Two bosons in a one-dimensional trap with a point barrier

Two identical bosons A of mass 1 move on a continuous line, each in a harmonic trap with ħ = ω = 1, at whose centre sits a fixed point barrier B. Pairs repel by gδ(x − x′), with g(AA) = 5 and g(AB) = 10. E is the lowest level of even parity.

Bounds are rounded outwards (lower ones down, upper ones up). Gaps come from the printed numbers.

In mass-scaled coordinates this is a plane oscillator, where a pair of reduced mass μ makes a δ line of strength γ = g√μ: 5√(1/2) = 3.5355 for AA and 10√1 = 10.000 for AB. Each ordering fills a wedge of angle φ, with cos²φ = (1/2) × 1/1² = 1/2 (45.00°) for AAB and φ = 90° for ABA. Free levels are 1, 3, 3, 5, 5, 5, 7, 7, …, and hard cores on all three pairs give 1 + 180°/90.00° in ABA, so 1 ≤ E ≤ 3.

In the free state with (0, 0) quanta along and across AA, √π V = 3.5355 + 2 × 10.000 ≈ 23.536, so first order estimates 1 + 23.536/√π = 14.279, beyond even the hard-core value.

Weinstein weakens each line by letting it act on only n Hermite modes. With G their free resolvent, each negative eigenvalue of 1/γ + G(ε) is a level lifted above ε. Take ε = 2.39 and the mode exp(−x²/2), which leaves 1.89 for the motion across. On one line G = Γ(−0.695)/2Γ(−0.195) = 0.3560. Between lines √π G = Σⱼ C(2j, j) 4⁻ʲ cos²ʲφ/(2j + 1 − ε):
AA and AB: −1/1.39 + (1/4)/0.61 + (3/32)/2.61 + (5/128)/4.61 + (35/2048)/6.61 + …, so the whole series gives G = −0.1473
AB and the other AB: −1/1.39, so G = −0.4059.
On AA and the normalized sum of the AB modes (whose coupling to AA gains √2), 1/γ + G = [[0.2828 + 0.3560, −0.2083], [−0.2083, 0.1000 + 0.3560 − 0.4059]], with eigenvalues −0.016 and 0.705. Of one free level under 2.39, none can stay, so E ≥ 2.39. At 2.44, [[0.697, −0.159], [−0.159, 0.122]] lifts zero of one, too few.

Rayleigh–Ritz with polynomials in each wedge's polar coordinates gives upper bounds. Gaps are relative to the shift from 1, about 1.89.
n | trial functions | lower | upper | gap | time
1 | hard cores | 2.39 | 3.00 | 32% | 70 ms
2 | 15 | 2.856 | 2.887 | 1.6% | 70 ms
4 | 45 | 2.8822 | 2.8863 | 0.22% | 90 ms
8 | 91 | 2.88538 | 2.88623 | 0.045% | 0.13 s
16 | 191 | 2.88601 | 2.88623 | 0.012% | 0.26 s
32 | 305 | 2.886164 | 2.886223 | 0.0031% | 0.62 s
So 2.886164 ≤ E ≤ 2.886223. Eight modes give 2.782 without AA (whose trial ⟨V⟩ is 0.005) and 1.726 without AB (whose trial ⟨V⟩ is 0.113).

The same methods enclose the other low levels of this symmetry.
level | free | bounds (lower at n = 8) | all cores hard
second | 3 | [4.214035, 4.214107] | 1 + 180°/45.00° ≈ 5.000 in AAB
third | 3 | [4.8550, 4.8580] | 3 + 180°/90.00° ≈ 5.000 in ABA
fourth | 5 | [6.12210, 6.12238] | 3 + 180°/45.00° ≈ 7.000 in AAB
fifth | 5 | [6.8209, 6.8228] | 5 + 180°/90.00° ≈ 7.000 in ABA
sixth | 5 | [6.8299, 6.8353] | 1 + 540°/90.00° ≈ 7.000 in ABA

Scaling all couplings:
g(AA), g(AB) | lower at n = 16 | upper
0.5, 1 | 1.91777 | 1.91798
2.5, 5 | 2.76000 | 2.76030
10, 20 | 2.94367 | 2.94385
50, 100 | 2.98861 | 2.98875